A particle in an ellipse of axis ratio 1.8

A hard wall follows (1.8ρ cos t, ρ sin t), with ρ = 1. Bound the lowest eigenvalue λ of the continuum −∇² inside.

Bounds, including those on the sums u and v, are rounded outwards (lower ones down, upper ones up). Percentages come from the printed bounds.

The area is 1.8π, so Faber–Krahn gives λ ≥ 3.212. In polar coordinates, these two sums solve −∇²ψ = k²ψ exactly, for k = 1.93 and 1.94:

u = J₀(1.93r) + 0.78 J₂(1.93r) cos 2θ + 0.1 J₄(1.93r) cos 4θ + 0.01 J₆(1.93r) cos 6θ
v = J₀(1.94r) + 0.78 J₂(1.94r) cos 2θ + 0.09 J₄(1.94r) cos 4θ

Along the part of the wall that symmetry doesn't repeat, with each term rounded to four decimals and left out if that gives zero:

t | r, θ | u on the wall | v on the wall
0° | 1.800, 0.0° | −0.3764 + 0.3602 + 0.0200 + 0.0002 = 0.0040 | −0.3790 + 0.3585 + 0.0183 = −0.0022
7.5° | 1.789, 4.2° | −0.3733 + 0.3582 + 0.0189 + 0.0002 = 0.0040 | −0.3760 + 0.3566 + 0.0172 = −0.0022
15° | 1.758, 8.5° | −0.3630 + 0.3510 + 0.0156 + 0.0001 = 0.0037 | −0.3661 + 0.3497 + 0.0143 = −0.0021
22.5° | 1.706, 13.0° | −0.3428 + 0.3357 + 0.0107 = 0.0036 | −0.3466 + 0.3348 + 0.0098 = −0.0020
30° | 1.637, 17.8° | −0.3093 + 0.3077 + 0.0050 = 0.0034 | −0.3138 + 0.3074 + 0.0045 = −0.0019
37.5° | 1.552, 23.1° | −0.2587 + 0.2625 − 0.0005 − 0.0001 = 0.0032 | −0.2640 + 0.2626 − 0.0005 = −0.0019
45° | 1.456, 29.1° | −0.1892 + 0.1971 − 0.0048 − 0.0001 = 0.0030 | −0.1950 + 0.1975 − 0.0044 = −0.0019
52.5° | 1.353, 35.9° | −0.1019 + 0.1121 − 0.0069 = 0.0033 | −0.1082 + 0.1124 − 0.0063 = −0.0021
60° | 1.249, 43.9° | −0.0030 + 0.0130 − 0.0065 = 0.0035 | −0.0094 + 0.0130 − 0.0060 = −0.0024
67.5° | 1.152, 53.3° | 0.0970 − 0.0890 − 0.0041 = 0.0039 | 0.0906 − 0.0895 − 0.0038 = −0.0027
75° | 1.072, 64.3° | 0.1838 − 0.1788 − 0.0009 = 0.0041 | 0.1777 − 0.1799 − 0.0008 = −0.0030
82.5° | 1.019, 76.7° | 0.2433 − 0.2407 + 0.0019 = 0.0045 | 0.2374 − 0.2423 + 0.0018 = −0.0031
90° | 1.000, 90.0° | 0.2644 − 0.2628 + 0.0030 = 0.0046 | 0.2586 − 0.2646 + 0.0027 = −0.0033

A fine grid with a bound on the second derivative proves u ≥ 0.0030 and v ≤ −0.0018 on the whole wall. As v(0) = 1, a nodal domain of v lies inside, so λ ≤ 1.94² = 3.7636. If u were negative somewhere inside, that nodal domain would have the level 1.93², and so by Faber–Krahn an area of at least 1.552π. For r ≤ 0.5, |Jₘ(x)| ≤ (x/2)ᵐ/m! gives u ≥ J₀(0.965) − 0.092 > 0. The remaining area 1.55π is too small. So u is positive, and by Barta λ ≥ 1.93² = 3.7249. Linear programs for the coefficients, which must leave a margin for the gaps in the grid, give:

highest order | lower | upper | gap/upper | time
0 | 1.78 | 5.79 | 69% | 0.1 s
2 | 3.688 | 3.785 | 2.6% | 0.3 s
4 | 3.74786 | 3.74844 | 0.015% | 0.3 s
8 | 3.74805 | 3.74827 | 0.0059% | 0.5 s

The best lower bound, 3.74805, beats Faber–Krahn by 17%.